He⁺ in a spherical cavity: hypervirial bounds

In atomic units, H = −½∇² − 2/r acts in the 3D continuum region r < 8, with ψ = 0 at r = 8. Use moments of the density to locate E, the second level with ℓ = 3, and its force on the wall at r = R = 8, meaning −∂E/∂R at fixed potential. Levels are counted within that sector.

Bounds, including intermediate ones, are rounded outwards (lower ones down, upper ones up). Gaps come from the printed numbers.

With r = 8x and e = 128E, u = r × (radial function) obeys −u″ + Qu = eu, where Q = 12/x² − 32/x. Let ∫u² dx = 1 and w = u′(1)². For g(0) = 0, the commutator with g∂ + ∂g gives ⟨Dg⟩ = g(1)w, where Dg = ½g‴ + 2(e − Q)g′ − Q′g. So
  g = x: w = 2e + 32⟨1/x⟩
  g = x²: w = 4e⟨x⟩ − 24⟨1/x⟩ + 96
  g = x³: w = 6e⟨x²⟩ − 45 + 160⟨x⟩
  g = x⁴: w = 8e⟨x³⟩ − 60⟨x⟩ + 224⟨x²⟩
  g = x⁵: w = 10e⟨x⁴⟩ − 66⟨x²⟩ + 288⟨x³⟩
  g = x⁶: w = 12e⟨x⁵⟩ − 60⟨x³⟩ + 352⟨x⁴⟩
  g = x⁷: w = 14e⟨x⁶⟩ − 39⟨x⁴⟩ + 416⟨x⁵⟩
  g = x⁸: w = 16e⟨x⁷⟩ + 480⟨x⁶⟩
If Dg > 0 inside and g(1) ≤ 0, the two sides have opposite signs, so no level has that e. Dg is linear in e, so checking two energies excludes all between. The windows below are placed knowing the levels, from local-energy bounds.

g = 2x − 36x² + 294x³ − 1228x⁴ + 2694x⁵ − 3143x⁶ + 1848x⁷ − 431x⁸ has g(1) = 0 and
  x·Dg = e(4x − 144x² + 1764x³ − 9824x⁴ + 26940x⁵ − 37716x⁶ + 25872x⁷ − 6896x⁸) + 928 − 16686x + 120720x² − 452876x³ + 964452x⁴ − 1178408x⁵ + 768768x⁶ − 206880x⁷.
At e = 10 that is 928 − 16646x + 119280x² − 435236x³ + 866212x⁴ − 909008x⁵ + 391608x⁶ + 51840x⁷ − 68960x⁸, which stays above 0.16 on 0 < x < 1, coming closest near x = 0.75.
At e = 20 that is 928 − 16606x + 117840x² − 417596x³ + 767972x⁴ − 639608x⁵ + 14448x⁶ + 310560x⁷ − 137920x⁸, which stays above 1.1 on 0 < x < 1, coming closest near x = 0.42.
This excludes 10 ≤ e ≤ 20.

g = 5x − 77x² + 502x³ − 1626x⁴ + 2367x⁵ − 4816x⁷ + 6601x⁸ − 3777x⁹ + 821x¹⁰ has g(1) = 0 and
  x·Dg = e(10x − 308x² + 3012x³ − 13008x⁴ + 23670x⁵ − 67424x⁷ + 105616x⁸ − 67986x⁹ + 16420x¹⁰) + 2008 − 29982x + 177880x² − 520446x³ + 681696x⁴ + 187824x⁵ − 2003456x⁶ + 2941860x⁷ − 1936464x⁸ + 499168x⁹.
At e = 25 that is 2008 − 29732x + 170180x² − 445146x³ + 356496x⁴ + 779574x⁵ − 2003456x⁶ + 1256260x⁷ + 703936x⁸ − 1200482x⁹ + 410500x¹⁰, which stays above 2.4 on 0 < x < 1, coming closest near x = 0.71.
At e = 32 that is 2008 − 29662x + 168024x² − 424062x³ + 265440x⁴ + 945264x⁵ − 2003456x⁶ + 784292x⁷ + 1443248x⁸ − 1676384x⁹ + 525440x¹⁰, which stays above 0.32 on 0 < x < 1, coming closest near x = 0.77.
This excludes 25 ≤ e ≤ 32.

Local-energy bounds show that the second level is the only one between e = 32 and 83, with the next Δ ≈ 71.5 higher. For each degree of g, linear programs extend chains of excluded windows inwards from those two values until the steps become small, each aimed part of the way to the known level and checked exactly. On what is left, any g with g(1) = 1 puts w between the extremes of Dg.
degree | new windows | e ≥ | e ≤ | gap/Δ | w ≥ | w ≤ | seconds
4 | 0 | 32 | 83 | 0.71 | – | – | 0.05
6 | 0 | 32 | 83 | 0.71 | – | – | 0.07
8 | 0 | 32 | 83 | 0.71 | – | – | 0.09
10 | 5 | 39 | 83 | 0.62 | – | – | 0.2
12 | 15 | 45.1 | 50.5 | 0.076 | 154 | 166 | 0.6
14 | 10 | 46.57 | 47.23 | 0.0092 | 157.0 | 158.5 | 0.6
16 | 15 | 46.845 | 46.908 | 8.8e-4 | 157.59 | 157.74 | 1
The best of these give 0.36597 ≤ E ≤ 0.36647, and the force w/(2R³) = w/1024 lies between 0.15389 and 0.15405.

The eigenfunction has e ≈ 46.9, ⟨1/x⟩ ≈ 1.997, ⟨x⟩ ≈ 0.5845 and ⟨x²⟩ ≈ 0.3881 (uncertified), so the first relation reads w ≈ 93.8 + 63.9 ≈ 158.